From DQG towards DQG+T1+T2, one inequality at a time: the diazomethane radical cation (H₂CNN⁺), (5e, 5o)

The model geometry is planar C2v, with these bond lengths in Å: C–N1 1.33; N1–N2 1.12; each C–H 1.09. Angles: C–N1–N2 180°, H1–C–N1 117°. H is the Coulomb Hamiltonian of 5 electrons in the 5 natural orbitals of a ²B₁ CASSCF/cc-pVDZ solution, with 8 inner orbitals (7 a₁, 1 b₂) kept full. This finite model is defined by its integrals in double precision, and its lower bounds say nothing about the continuum.

Orbitals (C2v labels; main atomic weights):
1 (b₁): π(N1–N2); N1 2p 58%, N2 2p 35%
2 (b₂): in-plane π(N1–N2); N1 2p 55%, N2 2p 43%
3 (b₁): nonbonding π; C 2p 76%, N2 2p 22%
4 (b₂): in-plane π*(N1–N2); N2 2p 55%, N1 2p 41%
5 (b₁): π*(C–N1, N1–N2); N2 2p 42%, N1 2p 40%

The determinant Φ with occupations |22100⟩ and unpaired spins up lies at −147.5726 hartree. E is H's lowest doublet eigenvalue, in millihartree (mEh) from there, and −E will be called the correlation energy. Starting from the DQG lower bound, how much does each short violated inequality of type T1 or T2 buy?

Energy bounds are rounded outwards (lower ones down, upper ones up). The gaps and percentages that follow come from the printed numbers.

⟨H⟩ is linear in the one- and two-electron density matrices (the moments), so its minimum under conditions that every state obeys is a lower bound, here certified in interval arithmetic. The minimizing moments are called the optimum. With annihilators a, occupations n = a†a and their total N, ⟨B†B⟩ ≥ 0 for any linear combination B of monomials aa (D), a†a† (Q) or a†a (G). For aaa (T1) or a†aa (T2), the three-electron terms cancel in ⟨B†B + BB†⟩ ≥ 0. With S_z = S = 1/2, the sum rules are ⟨X(N↑ − 3)⟩ = ⟨X(N↓ − 2)⟩ = ⟨XS₊⟩ = 0 for X = 1 or a†a.

Full CI (39 ²B₁ functions) gives a state Ψ with the leading weights |22100⟩ 0.922, |20120⟩ 0.021, |11111⟩ 0.018, |12101⟩ 0.016, |02102⟩ 0.012, |11210⟩ 0.0030 and occupations 1.930, 1.929, 1.002, 0.071, 0.068. Ψ proves E ≤ −102.821 and is numerically exact, so a lower bound's gap to that is its own slack. DQG gives E ≥ −106.96, a gap of 4.0% of the correlation energy, and DQG+T1+T2 gives E ≥ −103.708 (0.86%, in 0.5 s). Each step below finds a few monomials that expose a violation in the last optimum, imposes the condition on all their combinations (a small block of its matrix), and minimizes again. Progress is given as a share of the way from DQG to DQG+T1+T2. Moments are uncertified, and those of the DQG optimum include the occupations 1.925, 1.922, 1.002, 0.078, 0.073.

Step 1. The optimum violates T1 on orbitals 1 [π(N1–N2)], 3 [nonbonding π] and 5 [π*(C–N1, N1–N2)]. Take B₁ = a₃↑a₁↓a₁↑ and B₂ = a₅↑a₃↓a₁↑ (braces are anticommutators).
rounded mean of | Ψ | DQG
{B₁†, B₁} = n₁↑n₁↓n₃↑ + (1−n₁↑)(1−n₁↓)(1−n₃↑) = 1 − n₁↑ − n₁↓ − n₃↑ + n₁↑n₁↓ + n₁↑n₃↑ + n₁↓n₃↑ | 0.9427 | 0.9419
{B₂†, B₂} = n₁↑n₃↓n₅↑ + (1−n₁↑)(1−n₃↓)(1−n₅↑) | 0.0126 | 0.0122
{B₁†, B₂} = [n₁↑ + (1−n₁↑)]a†₁↓a†₃↑a₅↑a₃↓ = a†₁↓a†₃↑a₅↑a₃↓ | −0.1042 | −0.1132
In the last column the cross term's size exceeds the Cauchy–Schwarz limit √(0.9419×0.0122) = 0.1072. For B = B₁ + 7B₂, ⟨B†B + BB†⟩ = 0.9419 + 49×0.0122 − 14×0.1132 = −0.0451, against 0.1013 in Ψ. Then E ≥ −106.93, up by 0.03, and 0.9% of the way.

Step 2. The optimum violates T1 on orbitals 1 [π(N1–N2)], 3 [nonbonding π] and 5 [π*(C–N1, N1–N2)]. Take B₁ = a₅↓a₅↑a₃↓ and B₂ = a₅↓a₃↑a₁↓.
rounded mean of | Ψ | after step 1
{B₁†, B₁} = n₃↓n₅↑n₅↓ + (1−n₃↓)(1−n₅↑)(1−n₅↓) = 1 − n₃↓ − n₅↑ − n₅↓ + n₃↓n₅↑ + n₃↓n₅↓ + n₅↑n₅↓ | 0.9427 | 0.9409
{B₂†, B₂} = n₁↓n₃↑n₅↓ + (1−n₁↓)(1−n₃↑)(1−n₅↓) | 0.0125 | 0.0124
{B₁†, B₂} = [n₅↓ + (1−n₅↓)]a†₃↓a†₅↑a₃↑a₁↓ = a†₃↓a†₅↑a₃↑a₁↓ | −0.1042 | −0.1123
In the last column the cross term's size exceeds the Cauchy–Schwarz limit √(0.9409×0.0124) = 0.1080. For B = B₁ + 8B₂, ⟨B†B + BB†⟩ = 0.9409 + 64×0.0124 − 16×0.1123 = −0.0623, against 0.0755 in Ψ. Then E ≥ −106.92, up by 0.01, and 1.2% of the way.

Step 3. The optimum violates T1 on orbitals 1 [π(N1–N2)], 2 [in-plane π(N1–N2)], 3 [nonbonding π] and 4 [in-plane π*(N1–N2)]. Take B₁ = a₄↓a₃↑a₂↑, B₂ = a₄↓a₂↑a₁↑ and B₃ = a₄↑a₂↑a₁↓.
rounded mean of | Ψ | after step 2
{B₁†, B₁} = n₂↑n₃↑n₄↓ + (1−n₂↑)(1−n₃↑)(1−n₄↓) = 1 − n₂↑ − n₃↑ − n₄↓ + n₂↑n₃↑ + n₂↑n₄↓ + n₃↑n₄↓ | 0.0103 | 0.0103
{B₂†, B₂} = n₁↑n₂↑n₄↓ + (1−n₁↑)(1−n₂↑)(1−n₄↓) | 0.0073 | 0.0071
{B₃†, B₃} = n₁↓n₂↑n₄↑ + (1−n₁↓)(1−n₂↑)(1−n₄↑) | 0.0021 | 0.0029
{B₁†, B₂} = −[n₂↑n₄↓ − (1−n₂↑)(1−n₄↓)]a†₃↑a₁↑ = (1 − n₂↑ − n₄↓)a†₃↑a₁↑ | −0.0016 | −0.0016
{B₁†, B₃} = −[n₂↑ + (1−n₂↑)]a†₃↑a†₄↓a₄↑a₁↓ = −a†₃↑a†₄↓a₄↑a₁↓ | 0.0018 | 0.0035
{B₂†, B₃} = [n₂↑ + (1−n₂↑)]a†₁↑a†₄↓a₄↑a₁↓ = a†₁↑a†₄↓a₄↑a₁↓ | 0.0030 | 0.0049
For B = B₁ + B₂ − 2B₃, the last column gives ⟨B†B + BB†⟩ = 0.0103 + 0.0071 + 4×0.0029 − 2×0.0016 − 4×0.0035 − 4×0.0049 = −0.0078, against 0.0036 in Ψ. Then E ≥ −106.90, up by 0.02, and 1.8% of the way.

Step 4. The optimum violates T1 on orbitals 1 [π(N1–N2)], 2 [in-plane π(N1–N2)], 4 [in-plane π*(N1–N2)] and 5 [π*(C–N1, N1–N2)]. Take B₁ = a₅↑a₂↓a₁↓ and B₂ = a₄↓a₂↓a₂↑.
rounded mean of | Ψ | after step 3
{B₁†, B₁} = n₁↓n₂↓n₅↑ + (1−n₁↓)(1−n₂↓)(1−n₅↑) = 1 − n₁↓ − n₂↓ − n₅↑ + n₁↓n₂↓ + n₁↓n₅↑ + n₂↓n₅↑ | 0.0099 | 0.0097
{B₂†, B₂} = n₂↑n₂↓n₄↓ + (1−n₂↑)(1−n₂↓)(1−n₄↓) | 0.0007 | 0.0000
{B₁†, B₂} = [n₂↓ + (1−n₂↓)]a†₁↓a†₅↑a₄↓a₂↑ = a†₁↓a†₅↑a₄↓a₂↑ | −0.0021 | −0.0035
In the last column B₂ has a mean square of about zero, which by Cauchy–Schwarz leaves no room for such a cross term. For B = B₁ + 2B₂, ⟨B†B + BB†⟩ = 0.0097 + 4×0.0000 − 4×0.0035 = −0.0043, against 0.0043 in Ψ. Then E ≥ −106.86, up by 0.04, and 3.1% of the way.

Step 5. The optimum violates T1 on orbitals 1 [π(N1–N2)], 2 [in-plane π(N1–N2)], 4 [in-plane π*(N1–N2)] and 5 [π*(C–N1, N1–N2)]. Take B₁ = a₅↓a₂↑a₁↑ and B₂ = a₄↑a₂↓a₂↑.
rounded mean of | Ψ | after step 4
{B₁†, B₁} = n₁↑n₂↑n₅↓ + (1−n₁↑)(1−n₂↑)(1−n₅↓) = 1 − n₁↑ − n₂↑ − n₅↓ + n₁↑n₂↑ + n₁↑n₅↓ + n₂↑n₅↓ | 0.0084 | 0.0073
{B₂†, B₂} = n₂↑n₂↓n₄↑ + (1−n₂↑)(1−n₂↓)(1−n₄↑) | 0.0007 | −0.0001
{B₁†, B₂} = −[n₂↑ + (1−n₂↑)]a†₁↑a†₅↓a₄↑a₂↓ = −a†₁↑a†₅↓a₄↑a₂↓ | 0.0016 | 0.0031
The last column's −0.0001 for B₂ is already impossible, and the cross term makes it worse. For B = B₁ − 2B₂, ⟨B†B + BB†⟩ = 0.0073 − 4×0.0001 − 4×0.0031 = −0.0055, against 0.0048 in Ψ. Then E ≥ −106.83, up by 0.03, and 4.0% of the way.

Step 6. The optimum violates T2 on orbitals 1 [π(N1–N2)], 2 [in-plane π(N1–N2)] and 4 [in-plane π*(N1–N2)]. Take B₁ = a†₁↓a₄↑a₂↓ and B₂ = a†₁↓a₄↓a₂↑.
rounded mean of | Ψ | after step 5
{B₁†, B₁} = (1−n₁↓)n₂↓n₄↑ + n₁↓(1−n₂↓)(1−n₄↑) = n₁↓ − n₁↓n₂↓ − n₁↓n₄↑ + n₂↓n₄↑ | 0.0156 | 0.0165
{B₂†, B₂} = (1−n₁↓)n₂↑n₄↓ + n₁↓(1−n₂↑)(1−n₄↓) | 0.0074 | 0.0061
{B₁†, B₂} = [(1−n₁↓) + n₁↓]a†₂↓a†₄↑a₄↓a₂↑ = a†₂↓a†₄↑a₄↓a₂↑ | −0.0098 | −0.0108
In the last column the cross term's size exceeds the Cauchy–Schwarz limit √(0.0165×0.0061) = 0.0100. For B = B₁ + 2B₂, ⟨B†B + BB†⟩ = 0.0165 + 4×0.0061 − 4×0.0108 = −0.0023, against 0.0060 in Ψ. Then E ≥ −106.82, up by 0.01, and 4.3% of the way.

Step 7. The optimum violates T1 on orbitals 2 [in-plane π(N1–N2)] and 4 [in-plane π*(N1–N2)]. For B = a₄↓a₄↑a₂↓, {B†, B} = n₂↓n₄↑n₄↓ + (1−n₂↓)(1−n₄↑)(1−n₄↓) = 1 − n₂↓ − n₄↑ − n₄↓ + n₂↓n₄↑ + n₂↓n₄↓ + n₄↑n₄↓ has the mean 0.0007 in Ψ, but −0.0006 in that optimum. Then E ≥ −106.82, with no visible gain.

Step 8. The optimum violates T1 on orbitals 1 [π(N1–N2)], 2 [in-plane π(N1–N2)], 4 [in-plane π*(N1–N2)] and 5 [π*(C–N1, N1–N2)]. Take B₁ = a₅↑a₄↑a₁↓ and B₂ = a₄↓a₄↑a₂↑.
rounded mean of | Ψ | after step 7
{B₁†, B₁} = n₁↓n₄↑n₅↑ + (1−n₁↓)(1−n₄↑)(1−n₅↑) = 1 − n₁↓ − n₄↑ − n₅↑ + n₁↓n₄↑ + n₁↓n₅↑ + n₄↑n₅↑ | 0.0094 | 0.0108
{B₂†, B₂} = n₂↑n₄↑n₄↓ + (1−n₂↑)(1−n₄↑)(1−n₄↓) | 0.0007 | −0.0003
{B₁†, B₂} = [n₄↑ + (1−n₄↑)]a†₁↓a†₅↑a₄↓a₂↑ = a†₁↓a†₅↑a₄↓a₂↑ | −0.0021 | −0.0028
The last column's −0.0003 for B₂ is already impossible, and the cross term makes it worse. For B = B₁ + 3B₂, ⟨B†B + BB†⟩ = 0.0108 − 9×0.0003 − 6×0.0028 = −0.0087, against 0.0031 in Ψ. Then E ≥ −106.78, up by 0.04, and 5.5% of the way.

Some later steps, taken in the same way:
step | type | the block's lowest eigenvalue | E ≥ | of the way | gap over −E
10 | T1 | −0.00074 | −106.73 | 7.1% | 3.8%
15 | T1 | −0.00094 | −106.63 | 10% | 3.7%
20 | T1 | −0.0013 | −106.53 | 13% | 3.6%
30 | T1 | −0.00089 | −106.37 | 18% | 3.5%
40 | T1 | −0.00018 | −106.23 | 22% | 3.3%

At step 10, withdrawing the block of step 1, 2, 3, 4, 5, 6, 7 or 8 would cost 0.04, 0.02, 0.08, 0.04, 0.06, under 0.01, under 0.01 or 0.06 mEh. After step 40, the whole matrices still have an eigenvalue of −0.0024 in T1 and −0.0040 in T2.